Entropy of multiple bonds with restricted valence on the square lattice

Each edge of the infinite square lattice has a bond order from 0 to 2, and the four orders at a vertex must sum to 2 or 6. All such assignments have weight 1. Bound κ = lim Z^(1/N), where Z sums these weights on a rectangle of N vertices, with the outgoing edges free. The entropy per vertex is ln κ.

Bounds are rounded outwards (lower ones down, upper ones up). Gaps and percentages come from the printed numbers.

Let λₙ and μₙ be the growth factors of Z per row on an open strip and on a cylinder, with rows of n vertices. Building Z column by column instead uses a matrix S that is symmetric, because the weights are mirror symmetric. Rayleigh's principle for S, with half of a strip as trial vector, gives κ^(n−m) ≥ λₙ/λₘ for even m < n, and tr Sⁿ gives κⁿ ≤ μₙ for even n (Calkin–Wilf).

Each growth factor is the top eigenvalue of a transfer matrix T, in which a row stands for the n edges that lead to the next. Rows equivalent under spatial symmetry or exchanging 0 with 2 form one class. Entry (i, j) sums the weights of all rows of class j that can follow one of class i. Rows that are forbidden, or that nothing can follow, are left out.

With no vertices a row is one free edge, so λ₀ = 3.
Strip of 1, on 0, 1: T = [5 2; 4 2], so λ₁ = (7 + √41)/2 ≈ 6.7016.
Strip of 2, on 00, 01, 02, 11: T = [5 6 4 2; 3 7 3 1; 4 6 5 1; 4 4 2 2] has the characteristic factor x³ − 19x² + 63x − 57, so λ₂ ≈ 15.071.
Cylinder of 2, joined both ways round, on 00, 01, 02, 11: T = [5 0 0 2; 0 4 0 0; 0 0 5 0; 4 0 0 2] has the characteristic factor x² − 7x + 2, so μ₂ = (7 + √41)/2 ≈ 6.7016.
Strip of 3, on 000, 001, 002, 010, 011, 012, 020, 021, 101, 111: T = [5 6 8 2 6 2 4 4 2 2; 3 5 5 3 4 2 2 7 2 1; 4 5 9 2 5 2 4 5 2 1; 2 6 4 4 4 4 2 4 2 1; 3 4 5 2 5 2 2 2 2 1; 2 4 4 4 4 4 2 6 2 0; 4 4 8 2 4 2 5 6 2 0; 2 7 5 2 2 3 3 5 2 1; 2 4 4 2 4 2 2 4 4 0; 4 4 4 2 4 0 0 4 0 2] maps (52, 42, 50, 40, 35, 39, 48, 40, 34, 30) to (1760, 1428, 1691, 1366, 1181, 1332, 1622, 1357, 1162, 1016), so 1181/35 ≤ λ₃ ≤ 1162/34. Numerically, λ₃ ≈ 33.915.
Cylinder of 3, on 000, 001, 002, 011, 012, 111: T = [3 0 6 6 0 0; 0 6 0 0 4 1; 2 0 7 4 0 0; 2 0 4 4 0 0; 0 4 0 0 6 0; 0 6 0 0 0 2] has the characteristic factor x² − 14x + 21, so μ₃ = 7 + 2√7 ≈ 12.292.
Cylinder of 4, on 0000, 0001, 0002, 0011, 0012, 0022, 0101, 0102, 0111, 0112, 0121, 0202, 1111: T = [5 0 0 12 0 8 0 0 0 0 4 4 2; 0 6 0 0 10 0 0 6 5 0 0 0 0; 0 0 17 0 0 0 4 0 0 10 0 0 0; 3 0 0 9 0 5 0 0 0 0 4 2 1; 0 5 0 0 11 0 0 6 3 0 0 0 0; 4 0 0 10 0 9 0 0 0 0 4 4 1; 0 0 8 0 0 0 6 0 0 8 0 0 0; 0 6 0 0 12 0 0 4 3 0 0 0 0; 0 5 0 0 6 0 0 3 4 0 0 0 0; 0 0 10 0 0 0 4 0 0 7 0 0 0; 2 0 0 8 0 4 0 0 0 0 6 2 0; 4 0 0 8 0 8 0 0 0 0 4 5 0; 4 0 0 8 0 4 0 0 0 0 0 0 2] has the characteristic factor x⁵ − 35x⁴ + 221x³ − 303x² − 352x + 52, so μ₄ ≈ 27.339.

Each eigenvalue lies between a Rayleigh quotient and the largest ratio (Tv)ᵢ/vᵢ of a positive vector (Collatz–Wielandt), and what follows uses those enclosures unrounded, or the exact values. The table skips some odd n, takes the best m, and gives the least gap so far in ln κ over the entropy, Δ ≈ 0.811 per vertex.
n | m | κ ≥ | κ ≤ | gap/Δ | time
1 | 0 | 2.2338 | – | – | <0.01 s
2 | 0 | 2.2413 | 2.5888 | 18% | <0.01 s
3 | 2 | 2.2504 | – | 17% | <0.01 s
4 | 2 | 2.2506 | 2.2867 | 2.0% | <0.01 s
5 | 4 | 2.2509 | – | 1.9% | <0.01 s
6 | 4 | 2.2509 | 2.2578 | 0.38% | 0.01 s
8 | 6 | 2.2510 | 2.2529 | 0.10% | 0.07 s
10 | 8 | 2.25100 | 2.25165 | 0.036% | 0.8 s
12 | 10 | 2.25101 | 2.25125 | 0.013% | 13 s

Altogether 0.81137 ≤ ln κ ≤ 0.81149. Averaging each vertex weight independently, like Pauling, gives κ ≈ 9 × 20/81 = 2.2222, whose logarithm lies 1.6% of Δ below the lower bound.